Is there a gap in a qubit chain with the moves 0011 ↔ 1010, 0100 ↔ 1000 and 0101 ↔ 0110?

Each site of an infinite chain has the states |0⟩, |1⟩, and H = Σhᵢ, where hᵢ acts on 4 consecutive sites as P₁ + P₂ + P₃ + 2P₄, with orthogonal projectors on
P₁: |0011⟩ − |1010⟩
P₂: |0100⟩ − 2|1000⟩
P₃: 2|0101⟩ − |0110⟩
P₄: the span of |0111⟩, |1100⟩
Bound Δ, the infimum of the positive spectrum over all finite defects and domain walls between zero-energy states.

All bounds are rounded outwards (lower ones down, upper ones up). The percentage width comes from the printed bounds, as does the percentage after “at least”, which is rounded down.

The moves conserve the count N(1). Up to period 3, the repeating patterns on which no term acts are 0 and 1.

Upper bounds. H maps a finite defect in such patterns only to other shapes and positions of it, and any positive level among these is at least Δ (z is the Bloch phase per step, tried at ±1). A search of hundreds of defects for low levels gave these examples:
- …111 011100 111…, …111 01111010 111… and …111 011110110 111… form a closed class, which stays in place. On it 10H = [[65,−5,0], [−5,53,−4], [0,−4,42]]. Here the lowest level is at most 4.060, a root of 5x³ − 80x² + 418x − 713.
- …111 00 111…, …111 010 111… and …111 0110 111… form a closed class, which stays in place. On it 10H = [[45,−5,0], [−5,33,−4], [0,−4,22]]. Here the lowest level is at most 2.060, a root of 5x³ − 50x² + 158x − 157.
- …000 1 000… only hops, in steps of 1. On it 5H = 5 − 2z − 2z⁻¹. At z = 1 this is 1/5.

On 5 sites, h₁+h₂ splits the strings on which it acts into connected classes:
00011 01010 01100: [[5,−5,0], [−5,13,−4], [0,−4,22]]/10, characteristic polynomial 5x³ − 20x² + 21x − 4, eigenvalues 0.244, 1.39, 2.37
00100 01000 10000: [[1,−2,0], [−2,5,−2], [0,−2,4]]/5, eigenvalues 0, 3/5, 7/5
00101 00110 10100 11000: [[8,−4,0,0], [−4,7,−5,0], [0,−5,7,−4], [0,0,−4,28]]/10, characteristic polynomial 25x⁴ − 125x³ + 180x² − 80x + 4, eigenvalues 0.0570, 0.730, 1.33, 2.88
00111 10101 10110: [[25,−5,0], [−5,13,−4], [0,−4,2]]/10, characteristic polynomial 5x³ − 20x² + 18x − 1, eigenvalues 0.0594, 1.25, 2.69
01001 10001 (and 2 more with this spectrum): [[1,−2], [−2,4]]/5, eigenvalues 0, 1
01110 (and 4 more with this spectrum): 2

On 7 sites, h₁+h₂+h₃+h₄ has these lowest classes:
the 14 strings connected to 0000011: eigenvalues 0.0888, 0.203, 0.246, 0.600, …
the 31 strings connected to 0000111: eigenvalues 0.0682, 0.0742, 0.130, 0.509, …
0001011 0001101 0101001 0110001: [[8,−4,0,0], [−4,7,−5,0], [0,−5,15,−8], [0,0,−8,30]]/10, characteristic polynomial (5x − 1)(25x³ − 145x² + 240x − 118), eigenvalues 1/5, 0.933, 1.50, 3.36
the 23 strings connected to 0001111: eigenvalues 0.116, 0.179, 0.560, 0.712, …
0011111 1010111 1011011: [[25,−5,0], [−5,33,−4], [0,−4,2]]/10, characteristic polynomial 5x³ − 30x² + 45x − 6, eigenvalues 0.147, 2.27, 3.58
1001011 1001101 1101001 1110001: [[8,−4,0,0], [−4,7,−5,0], [0,−5,7,−4], [0,0,−4,28]]/10, characteristic polynomial 25x⁴ − 125x³ + 180x² − 80x + 4, eigenvalues 0.0570, 0.730, 1.33, 2.88
1001111 1101011 1101101: [[25,−5,0], [−5,13,−4], [0,−4,2]]/10, characteristic polynomial 5x³ − 20x² + 18x − 1, eigenvalues 0.0594, 1.25, 2.69
1100111 1110101 1110110: [[45,−5,0], [−5,13,−4], [0,−4,2]]/10, characteristic polynomial 5x³ − 30x² + 33x − 2, eigenvalues 0.0643, 1.36, 4.58

Lower bounds. Let εₘ be the least nonzero level of m consecutive terms with open ends. Terms more than 3 apart commute, so their products are ≥ 0, and ‖h‖ ≤ 2. Squaring the block and adding its translates, as Knabe did, then gives Δ ≥ (mεₘ − 3² × 2)/(m − 3), which no length below makes positive. More flexibly, a semidefinite program makes Σᵢⱼhᵢhⱼ/(m − |i − j|) − γΣhᵢ/m + Y⊗1 − 1⊗Y ≥ 0 on the block, where Y acts on the excited states of m − 1 terms, within each class of strings that they connect. Over all translates Y cancels and only distant products are missing, so H² ≥ γH and Δ ≥ γ.
m | largest matrix | εₘ ≥ | in the class of | unknowns in Y | γ | seconds
4 | 31 | 0.0570 | 1001011 | 144 | fails (≈ −0.20) | 0.1
5 | 69 | 0.0643 | 11001111 | 966 | fails (≈ −0.14) | 0.7
6 | 126 | 0.0643 | 111001111 | 5053 | 0.199999 | 23
7 | 252 | 0.0643 | 1111001111 | – | not run | 0.1

What mattered at m = 6. Each version of that inequality is limited by a worst block state (uncertified), whose products at distance 0, 1, … add up to about the best γ, in units of its energy. With Y = 0 it has 3, 26, 15, 6, 50, <1% of its energy on successive terms, whereas Y forces equal shares.
version | % of its energy in the leading parts of h | products by distance | γ
Y = 0 | P₂: 57, P₃: 22, P₁: 12, P₄: 9 | 1.086, −0.078, −0.491, −1.212, 0.0001, ≈0 | none
no products beyond distance 3 | P₂: 53, P₃: 24, P₁: 13, P₄: 10 | 1.101, −0.056, −0.273, −0.608 | 0.164
full | P₂: 100 | 1.000, −0.800, ≈0, ≈0, ≈0, ≈0 | 0.199999

So 0.199999 ≤ Δ ≤ 1/5, a width of under 0.001% of the upper bound. The level ε₇ ≤ 0.0644, with ≈0, ≈0, 2, 2, 32, 48, 16% of its energy on successive terms (averaged over its degenerate states), lies at least 67% below Δ: the ends put it inside the bulk gap.